The Neumann gap of a nonomino

· A · · ·
B C D E F
G H I · ·

With ∂ψ/∂n = 0 on the boundary of these 9 unit squares, the continuum −∇² has λ₁ = 0. Bound λ₂. Does the Payne–Weinberger bound for convex regions survive?

Bounds are rounded outwards (lower ones down, upper ones up). Widths come from the printed bounds.

Let m be the mean of ψ on a square. Over adjacent pairs, Σ(m − m′)² ≤ ∫|∇ψ|², and the variance within the squares is at most ∫|∇ψ|²/π². Adding the variances between and within them gives 1/λ₂ ≤ 1/a + 1/π², where a is the gap of the squares' graph Laplacian.

Dropping BG and DI leaves a tree. Join every pair of squares by its path. By Cauchy–Schwarz, 9/a is at most the largest total length of the paths through one link.

link | smaller side | sizes | each side's summed distances to it | total length
CD | DEF | 3, 6 | 3, 7 | 3×6 + 6×3 + 3×7 = 57
CH | GHI | 3, 6 | 2, 8 | 3×6 + 6×2 + 3×8 = 54
DE | EF | 2, 7 | 1, 13 | 2×7 + 7×1 + 2×13 = 47
EF | F | 1, 8 | 0, 20 | 8 + 20 = 28
GH | G | 1, 8 | 0, 15 | 8 + 15 = 23
HI | I | 1, 8 | 0, 15 | 8 + 15 = 23
AC | A | 1, 8 | 0, 12 | 8 + 12 = 20
BC | B | 1, 8 | 0, 12 | 8 + 12 = 20

So a ≥ 3/19 and λ₂ ≥ 0.155. The full Laplacian has the diagonal (1, 2, 4, 3, 2, 1, 2, 3, 2). With 0.328 taken off it, the pivots are 0.672, 1.67, 1.59, 2.04, 1.18, −0.174, 0.890, 0.239, 0.180. Only F's is negative, so a > 0.328 and λ₂ ≥ 0.317. From above, try a bilinear ψ with these corner values:

  ·  −7  −8   ·   ·   ·
−10  −8  −4   8  18  23
−10  −8  −3   5  19  23
−10  −8  −3  −1   ·   ·

Summed from A to I, ∫|∇ψ|² = (52 + 24 + 124 + 622 + 886 + 124 + 24 + 150 + 240)/6 = 1123/3, ∫ψ² = (1660 + 2928 + 1252 + 388 + 6064 + 15562 + 2928 + 1164 + 120)/36 = 16033/18 and ∫ψ = −7/4. Without its mean, ψ gives λ₂ ≤ 0.421. On triangles of diameter h, Crouzeix–Raviart elements with Liu's correction, and conforming linear ones, give these lower and upper bounds:

h | edges | lower | upper | width/upper | time
1 | 62 | 0.349 | 0.422 | 17% | 10 ms
1/2 | 232 | 0.369 | 0.398 | 7.3% | 30 ms
1/4 | 896 | 0.377 | 0.389 | 3.1% | 40 ms
1/8 | 3520 | 0.3807 | 0.3848 | 1.1% | 0.2 s (also bounding λ₃ to λ₆)

The farthest corners are 5 apart across and 2 in height. For a convex region, Payne and Weinberger would give λ₂ ≥ π²/29 = 0.340. Here it happens to hold, since λ₂ ≥ 0.3807.